Kerr modes with hopping on an infinite sawtooth chain

The a are boson annihilation operators, with no limit on the numbers n = a†a. H is the sum of h over all shifts of the site numbers by multiples of 2. Enclose the ground-state energy per cell, e₀, for
  (a) h = a₁†a₁ + 3a₁†²a₁² + a₂†²a₂² − (3a₁ + 3a₂ + 4a₂†a₁ + 4a₃†a₁ + 4a₃†a₂ + h.c.)
  (b) h = 2a₁†a₁ − 8a₂†a₂ + a₁†²a₁² + a₂†²a₂² − (2a₁ + 2a₂ + a₂†a₁ + a₃†a₁ + a₃†a₂ + h.c.)
  (c) h = −2a₁†a₁ − 8a₂†a₂ + a₁†²a₁² + a₂†²a₂² − (6a₂ + 3a₂†a₁ + 4a₃†a₁ + a₃†a₂ + h.c.)
  (d) h = −2a₁†a₁ + 2a₁†²a₁² + 3a₂†²a₂² − (6a₂ + 6a₂†a₁ + 6a₃†a₁ + a₃†a₂ + h.c.)

Bounds are rounded outwards (lower ones down, upper ones up). Percentages come from the rounded numbers as printed.

(a) With |A|² = A†A, put each term that changes the n's into a square:
  (1/5)|5a₁ − 4a₂|² = 5a₁†a₁ + (16/5)a₂†a₂ − (4a₂†a₁ + h.c.)
  4|a₁ − a₃|² = 4a₁†a₁ + 4a₃†a₃ − (4a₃†a₁ + h.c.)
  (1/5)|4a₂ − 5a₃|² = (16/5)a₂†a₂ + 5a₃†a₃ − (4a₃†a₂ + h.c.)
  (3/2)|−2 + a₁|² = 6 + (3/2)a₁†a₁ − (3a₁ + h.c.)
  (3/2)|−2 + a₂|² = 6 + (3/2)a₂†a₂ − (3a₂ + h.c.)
Since a†²a² = n(n − 1), what is left, up to shifts, is −12 and a function of each whole number n:
  3n₁(n₁ − 1) − (37/2)n₁ ≥ −38, at n₁ = 4
  n₂(n₂ − 1) − (79/10)n₂ ≥ −98/5, at n₂ = 4
The squares are nonnegative, so adding all this gives e₀ ≥ −348/5 = −69.6.

For an upper bound, take coherent states with α = (1.8, 2) in every cell, which replace each a and a† by its α. Then ⟨h⟩ = 3.24 + 3·10.4976 + 16 − 6·1.8 − 6·2 − 8·3.6 − 8·3.24 − 8·3.6 = −55.5872.

Hence −69.6 ≤ e₀ ≤ −55.5872, a gap of 25% of the trial energy's depth below the vacuum (at 0).

(b) Take
  (1/6)|3a₁ − 2a₂|² = (3/2)a₁†a₁ + (2/3)a₂†a₂ − (a₂†a₁ + h.c.)
  |a₁ − a₃|² = a₁†a₁ + a₃†a₃ − (a₃†a₁ + h.c.)
  (1/6)|2a₂ − 3a₃|² = (2/3)a₂†a₂ + (3/2)a₃†a₃ − (a₃†a₂ + h.c.)
  |−2 + a₁|² = 4 + a₁†a₁ − (2a₁ + h.c.)
  (1/5)|−5 + 2a₂|² = 5 + (4/5)a₂†a₂ − (2a₂ + h.c.)
What is left, up to shifts, is −9 and
  n₁(n₁ − 1) − 4n₁ ≥ −6, at n₁ = 2
  n₂(n₂ − 1) − (152/15)n₂ ≥ −154/5, at n₂ = 6
So e₀ ≥ −229/5 = −45.8.

For an upper bound, take coherent states with α = (1.4, 2.2) in every cell. Then ⟨h⟩ = 2·1.96 − 8·4.84 + 3.8416 + 23.4256 − 4·1.4 − 4·2.2 − 2·3.08 − 2·1.96 − 2·3.08 = −38.1728.

Hence −45.8 ≤ e₀ ≤ −38.1728, a gap of 20% of the trial energy's depth below the vacuum (at 0).

(c) Take
  3|a₁ − a₂|² = 3a₁†a₁ + 3a₂†a₂ − (3a₂†a₁ + h.c.)
  4|a₁ − a₃|² = 4a₁†a₁ + 4a₃†a₃ − (4a₃†a₁ + h.c.)
  |a₂ − a₃|² = a₂†a₂ + a₃†a₃ − (a₃†a₂ + h.c.)
  2|−3 + a₂|² = 18 + 2a₂†a₂ − (6a₂ + h.c.)
What is left, up to shifts, is −18 and
  n₁(n₁ − 1) − 14n₁ ≥ −56, at n₁ = 7
  n₂(n₂ − 1) − 14n₂ ≥ −56, at n₂ = 7
So e₀ ≥ −130.

For an upper bound, take coherent states with α = (2.5, 2.5) in every cell. Then ⟨h⟩ = −2·6.25 − 8·6.25 + 39.0625 + 39.0625 − 12·2.5 − 6·6.25 − 8·6.25 − 2·6.25 = −114.375.

Hence −130 ≤ e₀ ≤ −114.375, a gap of 14% of the trial energy's depth below the vacuum (at 0).

(d) Take
  (1/2)|3a₁ − 4a₂|² = (9/2)a₁†a₁ + 8a₂†a₂ − (6a₂†a₁ + h.c.)
  6|a₁ − a₃|² = 6a₁†a₁ + 6a₃†a₃ − (6a₃†a₁ + h.c.)
  (1/6)|3a₂ − 2a₃|² = (3/2)a₂†a₂ + (2/3)a₃†a₃ − (a₃†a₂ + h.c.)
  (2/5)|−5 + 3a₂|² = 10 + (18/5)a₂†a₂ − (6a₂ + h.c.)
What is left, up to shifts, is −10 and
  2n₁(n₁ − 1) − (115/6)n₁ ≥ −335/6, at n₁ = 5
  3n₂(n₂ − 1) − (131/10)n₂ ≥ −213/10, at n₂ = 3
So e₀ ≥ −1307/15 ≥ −87.1334.

For an upper bound, take coherent states with α = (2.2, 1.6) in every cell. Then ⟨h⟩ = −2·4.84 + 2·23.4256 + 3·6.5536 − 12·1.6 − 12·3.52 − 12·4.84 − 2·3.52 = −69.728.

Hence −87.1334 ≤ e₀ ≤ −69.728, a gap of 25% of the trial energy's depth below the vacuum (at 0).